Effective mass along ∇x from the ground state's density, in a centred rectangular lattice with plane group c2mm

In the infinite continuum, H = −∇² + (∇²√ρ)/√ρ has ground state √ρ, where

ρ = 1 + 0.6 C₁ + 0.8 C₂
C₁ = cos x cos y
C₂ = cos 2y

The coordinates are the phases of the reciprocal basis vectors, in which ∇² = ∂x² + 0.5∂y². For small k along ∇x the lowest band is φ|k|². Bound φ = m/m*, which is also a mean-field condensate's superfluid fraction at this density.

Bounds are rounded outwards (lower ones down, upper ones up). Percentages come from the printed numbers.

For periodic u, the state √ρ exp(iκ(x + u)) has energy κ²J, where J = ⟨ρ|∇(x + u)|²⟩ is a mean over the cell. The best u is exact to order κ², so φ = min J. Subdivision and a term-by-term estimate prove 0.14 ≤ ρ ≤ 2.4, so φ ≥ 0.14. By Cauchy–Schwarz, any conserved current also gives a lower bound. A uniform one gives φ ≥ 1/⟨1/ρ⟩ ≥ 0.54, and straight streamlines (Leggett) the mean of each line's harmonic mean, φ ≥ 0.92. At fixed x, ρ averages to 1, so no u(x) improves on φ ≤ 1.

Any u has a residual r = ∇·ρ∇(x + u), and correcting it would lower J by exactly ⟨r (−∇·ρ∇)⁻¹ r⟩. Replacing ρ there by its extremes puts the minimum between J − R/0.14 and J − R/2.4, where R = ⟨r (−∇²)⁻¹ r⟩. These four waves are needed, with −∇²f = tf:

wave | t | mean square
f₁ = sin x cos y | 1.5 | 1/4
f₂ = sin 2x | 4 | 1/2
f₃ = sin x cos 3y | 5.5 | 1/4
f₄ = sin 2x cos 2y | 6 | 1/4

∇x·∇C₁ = −f₁ and ∇x·∇C₂ = 0. So u = 0 has r = −0.6 f₁ and R = 0.6²×(1/4)/1.5 ≈ 0.06000, giving 0.571 ≤ φ ≤ 0.975, which gains nothing from below. Next vary u in f₁.

−∇·(C₁∇f₁) = (1/2) f₂ + (3/4) f₄
−∇·(C₂∇f₁) = (1/4) f₁ + (5/4) f₃

With coefficient c₁, J = 1 + 0.3 c₁ + 0.425 c₁². Near its minimum, u = −0.35 f₁ has J ≈ 0.9471 and
r = −0.005 f₁ + 0.105 f₂ + 0.35 f₃ + 0.1575 f₄.
Then R ≈ 0.007984 (69.7% from f₃, 17.3% from f₂, 12.9% from f₄ and the rest from f₁), so 0.890 ≤ φ ≤ 0.944. The best u has the symmetry of ∇x·∇ρ, and all such waves up to a cutoff give:

symmetrized waves in u | J ≤ | φ ≥ | φ ≤ | width/(1 − φ) | time
1 with t ≤ 1.5 | 0.948 | 0.889 | 0.944 | 87% | 0.9 ms
3 with t ≤ 5.5 | 0.9390 | 0.9285 | 0.9384 | 16% | 0.6 ms
8 with t ≤ 13.5 | 0.9373 | 0.9344 | 0.9371 | 4.3% | 0.6 ms
18 with t ≤ 34 | 0.93677 | 0.93598 | 0.93673 | 1.2% | 0.8 ms
40 with t ≤ 72 | 0.936605 | 0.936544 | 0.936602 | 0.091% | 0.9 ms
89 with t ≤ 162 | 0.93659067 | 0.93658963 | 0.93659061 | 0.0015% | 2 ms

So 1.0677023 ≤ m*/m ≤ 1.0677035. Second order in ρ − 1 gives 1 − 0.06000, which is provably too high, by about 5.4% of 1 − φ. Along ∇y, φ lies in [0.5617, 0.5618], so that direction is heavier.

Changing the modulation gives:

ρ | second order | certified φ
1 + 0.3 C₁ + 0.4 C₂ | 0.9850 | [0.9853, 0.9854]
1 − 0.3 C₁ − 0.4 C₂ | 0.9850 | [0.9829, 0.9830]
1 + 0.8 C₂ | 1 | 1
1 + 0.6 C₁ | 0.9400 | [0.9363, 0.9364]